Two-electron density-matrix bounds for cyclic CH₂OS, (4e, 4o)

The model geometry is Cs, with these bond lengths in Å: C–O 1.38; C–S 1.78; S–O 1.75; each C–H 1.09. Angle: H1–C–O 116°. Dihedral: H1–C–O–S −109°. H is the Coulomb Hamiltonian of 4 electrons in the 4 natural orbitals of a ¹A′ CASSCF/def2-SVP solution, with 14 inner orbitals (10 a′, 4 a″) kept full. This finite model is defined by its integrals in double precision, and its lower bounds say nothing about the continuum.

Orbitals (Cs labels; main atomic weights):
1 (a′): σ(C–O); O 2p 61%, C 2p 31%
2 (a′): σ(S–O); O 2p 61%, S 3p 36%
3 (a′): σ*(S–O); S 3p 51%, O 2p 33%
4 (a′): σ*(C–O); C 2p 41%, O 2p 26%, non-valence 10%

The determinant Φ with occupations |2200⟩ lies at −511.1164 hartree. E is H's lowest singlet eigenvalue, in millihartree (mEh) from there, and −E will be called the correlation energy. How closely does each positivity condition bound E, and what does it forbid?

Energy bounds are rounded outwards (lower ones down, upper ones up). The gaps and percentages that follow come from the printed numbers, and are rounded down where marked ≥.

⟨H⟩ is linear in the one- and two-electron density matrices (the moments), so its minimum under conditions that every state obeys is a lower bound, here certified in interval arithmetic. The minimizing moments are called the optimum. With annihilators a, occupations n = a†a and their total N, ⟨B†B⟩ ≥ 0 for any linear combination B of monomials aa (D), a†a† (Q) or a†a (G). For aaa (T1) or a†aa (T2), the three-electron terms cancel in ⟨B†B + BB†⟩ ≥ 0. The moments are spin-invariant, and obey the sum rules ⟨X(N − 4)⟩ = ⟨XS_z⟩ = 0 for X = 1 or a†a. So the 4 electrons form 3 singlet and 3 triplet pairs, as do the 4 holes. The 86 distinct moments fill blocks of these sizes.
operators | A′
D, Q, spin 0 | 10
D, Q, spin 1 | 6
G, spin 0 | 16
G, spin 1 | 16
T1, spin 1/2 | 20
T1, spin 3/2 | 4
T2, spin 1/2 | 64
T2, spin 3/2 | 24

H couples Φ by V = 184 mEh to a function with occupations |2020⟩ that lies Δ = 1065 above it, so those two alone reach about Δ/2 − √(V² + Δ²/4) = −31. Full CI (20 ¹A′ functions) gives a state Ψ with the leading weights |2200⟩ 0.961, |2020⟩ 0.022, |0202⟩ 0.0085, |1111⟩ 0.0080, |0022⟩ 0.00046 and occupations 1.974, 1.947, 0.053, 0.026. Ψ proves E ≤ −66.6308 and is numerically exact, so a lower bound's gap to that is its own slack. Among cheaper upper bounds, CISD (15 functions) gives −65.22 and CISDT (19 functions) gives −65.24.

In the ladder, Pauli caps each spin orbital at one electron. An eigenvalue is the least value of a condition's mean square over B with coefficients of norm 1, and the last column has those below −10⁻⁵ of the next two conditions, at each optimum.
conditions | E ≥ | gap | gap over −E | seconds | eigenvalues
D | −372 | 305.3692 | 458% | 0.01 | Q −0.92, G −1.9
D+Pauli | −372 | 305.3692 | 458% | 0.01 | Q −0.92, G −1.9
DQ | −205.1 | 138.4692 | 208% | 0.01 | G −0.33, T1 −0.15
DG | −69.53 | 2.8992 | 4.4% | 0.02 | Q −0.013, T1 −0.0094
DQG | −68.66 | 2.0292 | 3.0% | 0.02 | T1 −0.0036, T2 −0.0060
DQG+T1 | −67.224 | 0.5932 | 0.89% | 0.02 | T2 −0.00049
DQG+T2 | −66.7748 | 0.1440 | 0.22% | 0.06 | –
DQG+T1+T2 | −66.7748 | 0.1440 | 0.22% | 0.07 | –

The D+Pauli optimum violates Q, for example on orbital 1 [σ(C–O)]. For B = a†₁↑a†₁↓, B†B = (1−n₁↑)(1−n₁↓) = 1 − n₁↑ − n₁↓ + n₁↑n₁↓ has the mean 0.009 in Ψ, but −0.827 in that optimum. In all, Q closes 55% of the D+Pauli gap. Imposing this inequality alone gives E ≥ −296, or 46% of the gain from Q.

The DQ optimum violates G, for example on orbitals 1 [σ(C–O)], 2 [σ(S–O)], 3 [σ*(S–O)] and 4 [σ*(C–O)]. Take B₁ = a†₄↓a₁↓, B₂ = a†₃↑a₂↑ and B₃ = a†₁↑a₄↑.
rounded mean of | Ψ | DQ
B₁†B₁ = n₁↓(1−n₄↓) = n₁↓ − n₁↓n₄↓ | 0.987 | 0.941
B₂†B₂ = n₂↑(1−n₃↑) = n₂↑ − n₂↑n₃↑ | 0.973 | 0.941
B₃†B₃ = (1−n₁↑)n₄↑ = n₄↑ − n₁↑n₄↑ | 0.013 | 0.059
B₁†B₂ = a†₁↓a₄↓a†₃↑a₂↑ = −a†₁↓a†₃↑a₄↓a₂↑ | 0.008 | 0.000
B₁†B₃ = a†₁↓a₄↓a†₁↑a₄↑ = a†₁↑a†₁↓a₄↓a₄↑ | −0.093 | −0.242
B₂†B₃ = a†₂↑a₃↑a†₁↑a₄↑ = −a†₁↑a†₂↑a₄↑a₃↑ | −0.035 | −0.236
For B = B₁ + B₂ + 3B₃, the last column gives ⟨B†B⟩ = 0.941 + 0.941 + 9×0.059 + 2×0.000 − 6×0.242 − 6×0.236 = −0.455, against 1.325 in Ψ. In all, G closes 99% of the DQ gap. Imposing this 3×3 block alone gives E ≥ −167.4, or 28% of the gain from G.

The DG optimum violates Q, for example on orbitals 1 [σ(C–O)], 2 [σ(S–O)] and 3 [σ*(S–O)]. Take B₁ = a†₃↑a†₃↓, B₂ = a†₂↑a†₂↓ and B₃ = a†₁↑a†₁↓.
rounded mean of | Ψ | DG
B₁†B₁ = (1−n₃↑)(1−n₃↓) = 1 − n₃↑ − n₃↓ + n₃↑n₃↓ | 0.969 | 0.969
B₂†B₂ = (1−n₂↑)(1−n₂↓) = 1 − n₂↑ − n₂↓ + n₂↑n₂↓ | 0.023 | 0.024
B₃†B₃ = (1−n₁↑)(1−n₁↓) = 1 − n₁↑ − n₁↓ + n₁↑n₁↓ | 0.009 | 0.010
B₁†B₂ = a₃↓a₃↑a†₂↑a†₂↓ = a†₂↑a†₂↓a₃↓a₃↑ | −0.147 | −0.154
B₁†B₃ = a₃↓a₃↑a†₁↑a†₁↓ = a†₁↑a†₁↓a₃↓a₃↑ | −0.009 | −0.029
B₂†B₃ = a₂↓a₂↑a†₁↑a†₁↓ = a†₁↑a†₁↓a₂↓a₂↑ | 0.002 | −0.005
For B = B₁ + 5B₂ + 3B₃, the last column gives ⟨B†B⟩ = 0.969 + 25×0.024 + 9×0.010 − 10×0.154 − 6×0.029 − 30×0.005 = −0.205, against 0.161 in Ψ. In all, Q closes 30% of the DG gap. Imposing this 3×3 block alone gives E ≥ −69.10, or 49% of the gain from Q. All of Q on these 3 orbitals gives E ≥ −69.08, or 52% of that gain.

The DQG optimum violates T1, for example on orbitals 1 [σ(C–O)], 2 [σ(S–O)], 3 [σ*(S–O)] and 4 [σ*(C–O)]. Take B₁ = a₃↓a₂↑a₁↑ and B₂ = a₄↑a₁↓a₁↑ (braces are anticommutators).
rounded mean of | Ψ | DQG
{B₁†, B₁} = n₁↑n₂↑n₃↓ + (1−n₁↑)(1−n₂↑)(1−n₃↓) = 1 − n₁↑ − n₂↑ − n₃↓ + n₁↑n₂↑ + n₁↑n₃↓ + n₂↑n₃↓ | 0.0025 | 0.0026
{B₂†, B₂} = n₁↑n₁↓n₄↑ + (1−n₁↑)(1−n₁↓)(1−n₄↑) | 0.0002 | 0.0000
{B₁†, B₂} = [n₁↑ + (1−n₁↑)]a†₂↑a†₃↓a₄↑a₁↓ = a†₂↑a†₃↓a₄↑a₁↓ | 0.0006 | 0.0030
In the last column B₂ has a mean square of about zero, which by Cauchy–Schwarz leaves no room for such a cross term. For B = B₁ − B₂, ⟨B†B + BB†⟩ = 0.0026 + 0.0000 − 2×0.0030 = −0.0034, against 0.0015 in Ψ. In all, T1 closes 71% of the DQG gap. Imposing this 2×2 block alone gives E ≥ −68.484, or 12% of the gain from T1.

T2 closes 93% of the DQG gap. Its eigenvalue −0.0060 at that optimum belongs to B = 0.45 a†₁↓a₃↑a₂↓ − 0.34 a†₄↓a₃↓a₃↑ − 0.31 a†₁↓a₄↓a₁↑ − 0.29 a†₁↓a₃↓a₂↑ + 0.27 a†₂↑a₃↑a₁↑ + …

T2 closes 76% of the DQG+T1 gap. Its eigenvalue −0.00049 at that optimum belongs to B = 0.59 n₃↑a₂↑ + 0.45 n₃↓a₂↑ − 0.23 a†₂↓a₃↓a₂↑ + 0.22 a†₄↑a₃↑a₁↑ − 0.20 a†₂↓a₃↓a₃↑ + …

The optima's moments, here and above, are uncertified. In this selection, n with no arrow counts both spins, and S is an orbital's spin.
rounded mean of | Ψ | DQG+T1+T2 | DQG+T1 | DQG | DQ
n₁ | 1.974 | 1.973 | 1.973 | 1.972 | 1.882
n₂ | 1.947 | 1.947 | 1.946 | 1.944 | 1.882
n₃ | 0.053 | 0.053 | 0.054 | 0.056 | 0.118
n₄ | 0.026 | 0.027 | 0.027 | 0.028 | 0.118
a†₃↑a†₃↓a₂↓a₂↑ | −0.147 | −0.147 | −0.148 | −0.153 | −0.242
a†₄↑a†₄↓a₁↓a₁↑ | −0.093 | −0.094 | −0.094 | −0.100 | −0.242
a†₃↑a†₃↓a₁↓a₁↑ | −0.009 | −0.009 | −0.009 | −0.014 | −0.008
S₁·S₄ | −0.005 | −0.005 | −0.006 | −0.005 | 0.000

So −66.7748 ≤ E ≤ −66.6308. CISD provably holds at least 65.22/68.66 ≥ 94.9% of the correlation energy by DQG, and 65.22/66.7748 ≥ 97.6% by DQG+T1+T2.